Proving the ground-state spin of a tetrahedral d⁶ complex as the hopping varies

The cluster has eight orbitals and 12 electrons, with model parameters in eV:
- ion A: orbitals xz, yz, xy, z² and x²−y² at ε = −8.5, with xz, yz and xy raised by 1.5; U = 3, J = 0.5
- ligand L: orbitals xz, yz and xy at ε = 0; no interaction
Each atom has Σ εᵢnᵢ + U Σ nᵢ↑nᵢ↓, plus Kanamori's (U − 5J/2)nᵢnⱼ − 2J Sᵢ·Sⱼ + J(c†ᵢ↑c†ᵢ↓cⱼ↓cⱼ↑ + h.c.) for each pair of its orbitals. The hopping −t Σσ (c†ᵢσ cⱼσ + h.c.) has t = 1.2 for A(xz)–L(xz), A(yz)–L(yz) and A(xy)–L(xy). Ligand orbitals are named after the d orbitals whose symmetry they share.

Let H(λ) be this Hamiltonian with every hopping multiplied by λ. E(S) is the finite model's lowest energy with 12 electrons and total spin S. Which spin is lowest at each point of 1 ≤ λ ≤ 2?

Lower bounds are rounded down, intervals where the spin is proved are rounded inwards, and those that contain a crossing outwards. Percentages come from the printed intervals.

Values on a grid prove nothing in between, but each E is a minimum of functions linear in λ, and so is concave. It therefore lies above the chord through any two lower bounds, between their points, and below the straight line ⟨H(λ)⟩ of any one trial state, whose slope is that state's hopping energy per unit λ. The lower bounds below come from verified Cholesky factorizations (the numbers of multiplets are 378 for S = 1 and 70 for S = 2; 0.3 s in all), and the lines from the lowest state at each point, rounded upwards.

λ | E(1) ≥ | line above E(1) | E(2) ≥ | line above E(2) | other spins ≥
1 | −20.8625 | −18.632 − 2.2303λ | −21.2445 | −19.8284 − 1.416λ | −19.9546
1.42 | −21.9207 | −17.9756 − 2.7781λ | −21.9337 | −19.3092 − 1.8481λ | −21.0742
1.5 | −22.1464 | −17.8513 − 2.8633λ | −22.0844 | −19.2059 − 1.9189λ | −21.3114
2 | −23.6924 | −17.1033 − 3.2945λ | −23.1413 | −18.5623 − 2.2894λ | −22.9249

The lines above E(1) from λ = 1.5 and 2 meet at λ ≈ 1.73469, at a height of −22.8182. The nearest rival chord, under E(2), is at −22.5805 there and clears both ends too, so S = 1 on that whole interval. Between λ = 1.42 and 1.5, the chord under E(1) minus the line −19.3092 − 1.8481λ above E(2) goes from 0.012802 to −0.06505, which gives S = 2 from 1.42 up to 1.4331. Between λ = 1.5 and 1.42, the chord under E(2) minus the line −17.8513 − 2.8633λ above E(1) goes from 0.06185 to −0.016514, which gives S = 1 from 1.5 down to 1.437. The points were chosen one at a time, each near the middle of a long stretch that was still open. Using every interval's chords and the lines from its two ends, they decide this much:

point added | proved | share of the range left open
1 and 2 | S = 2 on (1, 1.27); S = 1 on (1.61, 2) | 34%
1.5 | S = 2 on (1, 1.4); S = 1 on (1.45, 2) | 5.0%
1.42 | S = 2 on (1, 1.4331); S = 1 on (1.4348, 2) | 0.17%

The quintet and the triplet cross somewhere in 1.4331 ≤ λ ≤ 1.4348. At λ = 1.42 their lines' slopes are −1.8481 and −2.7781, so raising λ favours the triplet.